Grand potential of free fermions on the trellis lattice with two types of bond at T = 1/2

The infinite trellis lattice has sites A and B in each cell (r₁,r₂). With a bare letter meaning cell 0, the bonds of type 1 are the translates of A–B, A–B(−1,0) and A–B(0,−1); those of type 2 are the translates of A–A(1,0) and B–B(1,0). Spinless fermions hop with the one-particle matrix h, whose elements are −2 on type 1 and −1 on type 2, with site energies 2 measured from the chemical potential. With Boltzmann's constant 1, bound W = 1 − T ln 2 − Ω, where Ω is the grand potential per site.

Bounds are rounded outwards (lower ones down, upper ones up), and the gaps between them come from the printed numbers.

Over h's eigenvalues ε, Ω = ⟨ε⟩/2 − T⟨ln 2cosh(ε/2T)⟩. So W is the mean of g(x) = (1/2) ln cosh(√x) over the spectrum of x = h². As a sum of T ln(1 + x/ν²) over Matsubara frequencies ν, g has derivatives of alternating sign. The largest absolute row sum of h is 10, so x ≤ 100.

Summing the squares in a row of hᵏ gives the diagonal of h²ᵏ.
h²: 4×2² + 2×1² = 18; h⁴: 18² + 8² + 10×4² + 2×1² = 550; h⁶: 76² + 68² + 2×52² + 2×27² + 16² + 8×12² + 2×10² + 6×8² + 6×6² + 2×1² = 19476; h⁸: 550² + 352² + 4×176² + 4×168² + 2×152² + 64² + 2×48² + 4×40² + 8×32² + 4×24² + 2×20² + 8×16² + 6×8² + 2×1² = 738246.

For k = 0, 1, …, the moments mₖ = ⟨xᵏ⟩ begin 1, 18, 550, 19476, 738246, 29180188, 1188401116, 49528025320. The means of (100 − x)xᵏ begin 82, 1250, 35524, 1209354, 44644412, 1729617684.

A Gauss, Radau or Lobatto rule replaces the spectrum by a few weighted nodes with the same moments up to order K, fixing none, one or both ends of x's range as nodes. The others are the roots of a polynomial that is orthogonal under the weight which vanishes at those ends. The rule integrates a Hermite interpolant of g, whose remainder has one sign, so rules with a node at 0 give lower bounds and the others upper bounds.
K = 1: Lobatto gives (41/50) g(0) + (9/50) g(100), so W ≥ 0.837.
   Gauss gives g(18), so W ≤ 1.775.
K = 2: Radau gives (113/275) g(0) + (162/275) g(275/9), so W ≥ 1.424.
   Radau gives 0.9675 g(625/41) + (113/3475) g(100) ≈ 1.554 + 0.151, so W ≤ 1.705.
K = 3: Lobatto gives 0.3802 g(0) + 0.61447 g(28.419) + 0.005372 g(100) ≈ 0 + 1.4249 + 0.0250, so W ≥ 1.449.
   Gauss, from the roots of 113x² − 4788x + 24034, gives 0.6037 g(5.819) + 0.39634 g(36.553) ≈ 0.5213 + 1.0608, so W ≤ 1.583.
K = 4: Radau, from the roots of 12017x² − 644157x + 6680181, gives 0.2537 g(0) + 0.4517 g(14.06) + 0.2946 g(39.55) ≈ 0 + 0.690 + 0.824, so W ≥ 1.514.
   Radau, from the roots of 337617x² − 13690507x + 62434481, gives 0.5774 g(5.237) + 0.4218 g(35.31) + 0.0008189 g(100) ≈ 0.464 + 1.107 + 0.004, so W ≤ 1.575.
K = 5: Lobatto, from the roots of x² − 51.4316x + 494.162, gives 0.2379 g(0) + 0.443234 g(12.7875) + 0.318717 g(38.6441) + 0.0001561 g(100) ≈ 0 + 0.63905 + 0.88018 + 0.00073, so W ≥ 1.519.
   Gauss, from the roots of 338941x³ − 23072558x² + 396207285x − 1043039146, gives 0.44982 g(3.201) + 0.34254 g(22.91) + 0.20764 g(41.96) ≈ 0.253 + 0.701 + 0.601, so W ≤ 1.555.

Gaps are relative to the last row's midpoint, W ≈ 1.54, and some odd K are skipped.
K | W ≥ | W ≤ | gap/W
6 | 1.535 | 1.553 | 1.2%
7 | 1.536 | 1.547 | 0.71%
8 | 1.5403 | 1.5460 | 0.37%
10 | 1.5418 | 1.5437 | 0.12%
12 | 1.54228 | 1.54294 | 0.043%
14 | 1.54245 | 1.54269 | 0.016%
16 | 1.542517 | 1.542601 | 0.0055%
18 | 1.542539 | 1.542571 | 0.0021%
20 | 1.542547 | 1.542560 | 0.00084%
These rules and 20 exact moments took 0.2 s. The high-temperature series begins 9/2 − 275/12 + 1082/5 − 2091697/840 ≈ −2292, with growing terms. At K = 8, knowing only x ≤ 200 gives W ≤ 1.5463, and having no ceiling W ≤ 1.5466, which multiply the gap by 1.1 and 1.1.

The derivatives of ½√x tanh(√x/2T) and of √x alternate too. At K = 20, the first gives the energy −0.84148 ≤ ⟨H − μN⟩ ≤ −0.84137 per site, hence for the entropy s = (⟨H − μN⟩ − Ω)/T, 0.09528 ≤ s ≤ 0.09553. The second gives −0.8692 ≤ Ω ≤ −0.8617 at T = 0.